Bounds on ground-state correlations in the Hubbard model on a chain with four-rings and three sites per cell at n = 5/6

Spin-½ electrons move on an infinite one-dimensional lattice with sites A, B and C in each cell. Each cell's bonds, with the far end's cell offset in brackets, are of three types:
  α: A–B
  β: B–C
  γ: A–B(1), B–A(1)
Coordination numbers are 3 for A, 4 for B, and 1 for C.

  H = −Σ_bonds t T_ij + Σ_sites U d_i,

with T_ij = Σ_σ (c†_iσ c_jσ + h.c.), n_i = n_i↑ + n_i↓ and d_i = n_i↑ n_i↓. Here t = 1 and U = 4. There are n = 5/6 electrons per site, or 5/2 per cell, and e is the ground-state energy per site. What can be proved about ⟨d(A0)⟩ and ⟨T(B0,C0)⟩ and about other local means, in any ground state averaged over the translations and point symmetries of H? Sites are named by position, so B1 is site B of cell 1.

Bounds and proved ranges are rounded outwards (lower ends down, upper ends up), and a tiny safety margin can shift even round values. Percentages and ratios come from the printed numbers.

Averaging also over spin rotations changes none of the means bounded here. The state's expectation values (moments) have the given density, and obey four more kinds of constraint. Minimizing and maximizing a mean over all symmetric moments that do so is a semidefinite program, whose dual certifies the range.

Positivity: ⟨O†O⟩ ≥ 0 for every O on one bond, and for all linear combinations of the following. Operators are taken from windows: those of radius 0 to 3, counted in bonds, around the site C0 hold 1, 2, 5 and 9 sites. The largest supplies c_i; b_i. That of radius 2 supplies S_i; {n_i, n_i²}; c_i c_i; c†_i c_j; c_i c_j; ñ_i c_j; S_i c_j; c†_i c_j c_j; S_i S_j; S_i c_l. Here a pair i, j is a bond; l is two bonds from i; ñ_i = n_i − 1; b_iσ = (2n_i,−σ − 1)c_iσ; S is the spin. Adjoints and all spin components are included. Positivity is also imposed for all O on the sites A0 B0 C0, A0 B0 A1, A0 B0 B1, A0 B1 C1, A0 B1 A2 and B0 A1 B2. These involve 665 moments and give e ≥ −0.929.

Energy: a ground state lies below every trial state. Uncorrelated sites, filled at random so as to minimize just the on-site terms, have energy 0. A Hartree–Fock state in a doubled cell (local spins up to 0.43, a net spin of 0.08 per site, densities that differ by up to 0.21 on equivalent sites) gives e ≤ −0.698. Matrix-product states of bond dimension 16, 40 and 100 give e ≤ −0.766, −0.791 and −0.799. So the moments' energy is held below −0.799.

Stationarity: ⟨[H, O]⟩ = 0 for every number-conserving O. A search among O of low degree gave 23 independent equations with no new moments, raising the bound to −0.914. Of six simple examples, the three most violated without stationarity follow. We write P_ij = c†_i↑ c†_i↓ c_j↓ c_j↑ + h.c., X_ij = Σ_σ (c†_iσ c_jσ + h.c.) n_i,−σ, Y_ij = Σ_σ (c†_iσ c_jσ + h.c.)(n_i,−σ − n_j,−σ)², S_ij = ½ c†_i σ c_j + h.c. (σ being the Pauli matrices) and R_kij = c†_k↑ c†_k↓ (c_i↓ c_j↑ + c_j↓ c_i↑) + h.c.
O = Σ_σ c†_iσ c_jσ − h.c., with i = B0, j = A0, gives after merging equivalent terms
  −2⟨n(A0)⟩ + 2⟨n(B0)⟩ − 4⟨X(A0,B0)⟩ + 4⟨X(B0,A0)⟩ − ⟨T(A0,C0)⟩ − 2⟨T(A0,A1)⟩ + 2⟨T(B0,B1)⟩ = 0.
From the best trial state's unrounded means these terms are about −1.6019, 1.6809, −0.8389, 0.9249, −0.1557, −0.2079 and 0.1985, with sum −0.0001. Without stationarity, the moments found at the lowest and highest ⟨d(A0)⟩ make it 1.39 and −1.46.
O = Σ_σ n_i,−σ c†_iσ c_jσ − h.c., with i = A0, j = B0, gives after merging equivalent terms
  4⟨d(A0)⟩ − ⟨n(A0) n(B0)⟩ + 4⟨S(A0)·S(B0)⟩ + 2⟨P(A0,B0)⟩ + 2⟨X(A0,B0)⟩ − 2⟨X(B0,A0)⟩ + 2⟨Y(A0,B0)⟩ + ⟨X(A0,C0)⟩ + 2⟨X(A0,A1)⟩ − ⟨n(A0) T(B0,B1)⟩ + 4⟨S(A0)·S(B0,B1)⟩ + 2⟨R(A0,B0,B1)⟩ = 0.
From the best trial state's unrounded means these terms are about 0.23, −0.63, −0.27, 0.07, 0.42, −0.46, 0.68, 0.06, 0.17, 0.02, −0.49 and 0.20, which cancel to two decimals. Without stationarity, the moments found at the lowest and highest ⟨d(A0)⟩ make it −1.42 and 1.28.
O = Σ_σ n_i,−σ c†_iσ c_jσ − h.c., with i = B0, j = A0, gives after merging equivalent terms
  4⟨d(B0)⟩ − ⟨n(A0) n(B0)⟩ + 4⟨S(A0)·S(B0)⟩ + 2⟨P(A0,B0)⟩ − 2⟨X(A0,B0)⟩ + 2⟨X(B0,A0)⟩ + 2⟨Y(A0,B0)⟩ + 2⟨X(B0,B1)⟩ − 0.5⟨n(B0) T(A0,C0)⟩ + 2⟨S(B0)·S(A0,C0)⟩ + ⟨R(B0,A0,C0)⟩ − ⟨n(B0) T(A0,A1)⟩ + 4⟨S(B0)·S(A0,A1)⟩ + 2⟨R(B0,A0,A1)⟩ = 0.
From the best trial state's unrounded means these terms are about 0.39, −0.63, −0.27, 0.07, −0.42, 0.46, 0.68, 0.11, −0.004, −0.31, 0.14, 0.02, −0.43 and 0.19, which cancel to two decimals. Without stationarity, the moments found at the lowest and highest ⟨d(A0)⟩ make it 0.28 and −0.37.

Stability: the state is a ground state of H − μN for some chemical potential μ, so ⟨O†[H − μN, O]⟩ ≥ 0. This is imposed for linear combinations of one-site operators from the window of radius 2. Since μ is unknown, they have to conserve N. For Hermitian O it is the sum rule ⟨[O, [H, O]]⟩ ≥ 0:
  O = d(A0) gives ⟨X(A0,B0)⟩ + 2⟨X(A0,B1)⟩ ≥ 0;
  O = n(A0) gives ⟨T(A0,B0)⟩ + 2⟨T(A0,B1)⟩ ≥ 0.

The table has the proved ranges as constraints are added, and then as some are weakened again.
constraints | ⟨d(A0)⟩ | ⟨T(B0,C0)⟩ | seconds
single bonds and energy | 0.000 to 0.692 | −1.537 to 2.000 | 0.1
positivity and energy | 0.000 to 0.210 | 0.195 to 1.542 | 2
+ stationarity | 0.004 to 0.164 | 0.278 to 1.350 | 2
+ stability | 0.004 to 0.164 | 0.278 to 1.350 | 2
all four, with the mean-field ceiling −0.698 | 0.000 to 0.238 | 0.023 to 1.383 | 2
no energy ceiling | 0.000 to 0.847 | −0.001 to 1.408 | 2
no energy ceiling and no stability | 0.000 to 0.900 | −1.413 to 1.408 | 2
For ⟨d(A0)⟩, stationarity narrows the range by 24%. With no ceiling it is 5.3 times as wide, and there stability cuts 5.9% of the range. For ⟨T(B0,C0)⟩, stationarity narrows the range by 20%. With no ceiling it is 1.3 times as wide, and there stability cuts 50% of the range.

With all constraints, the proved ranges are these, beside uncertified values.
mean | bonds apart | proved range | best trial state | mean field
⟨n(B0)⟩ | 0 | 0.670 to 0.972 | 0.840 | 0.782
⟨n(C0)⟩ | 0 | 0.656 to 1.017 | 0.859 | 0.848
⟨n(A0)⟩ | 0 | 0.566 to 0.994 | 0.801 | 0.870
⟨d(A0)⟩ | 0 | 0.004 to 0.164 | 0.058 | 0.094
⟨d(B0)⟩ | 0 | 0.038 to 0.173 | 0.097 | 0.127
⟨d(C0)⟩ | 0 | 0.002 to 0.115 | 0.031 | 0.030
⟨T(B0,C0)⟩ | 1 | 0.278 to 1.350 | 1.016 | 0.925
⟨T(B0,A1)⟩ | 1 | 0.453 to 1.137 | 0.744 | 0.734
⟨T(A0,B0)⟩ | 1 | 0.117 to 1.203 | 0.638 | 0.704
⟨S(B0)·S(C0)⟩ | 1 | −0.443 to 0.114 | −0.254 | −0.132
⟨S(B0)·S(A1)⟩ | 1 | −0.286 to 0.078 | −0.101 | −0.082
⟨S(A0)·S(B0)⟩ | 1 | −0.373 to 0.120 | −0.068 | −0.075
⟨S(A0)·S(C0)⟩ | 2 | −0.460 to 0.179 | −0.017 | 0.008
⟨n(A0) n(B0)⟩ | 1 | 0.388 to 0.866 | 0.628 | 0.609
⟨n(B0) n(C0)⟩ | 1 | 0.421 to 0.853 | 0.627 | 0.542
⟨n(B0) n(A1)⟩ | 1 | 0.382 to 0.825 | 0.616 | 0.610

The sign of the spin correlation is left open for ⟨S(B0)·S(C0)⟩, ⟨S(B0)·S(A1)⟩, ⟨S(A0)·S(B0)⟩ and ⟨S(A0)·S(C0)⟩. The ranges exclude none of the mean-field values. The energy itself is known to 14% of the 0.799 gained over the uncorrelated sites: −0.914 ≤ e ≤ −0.799.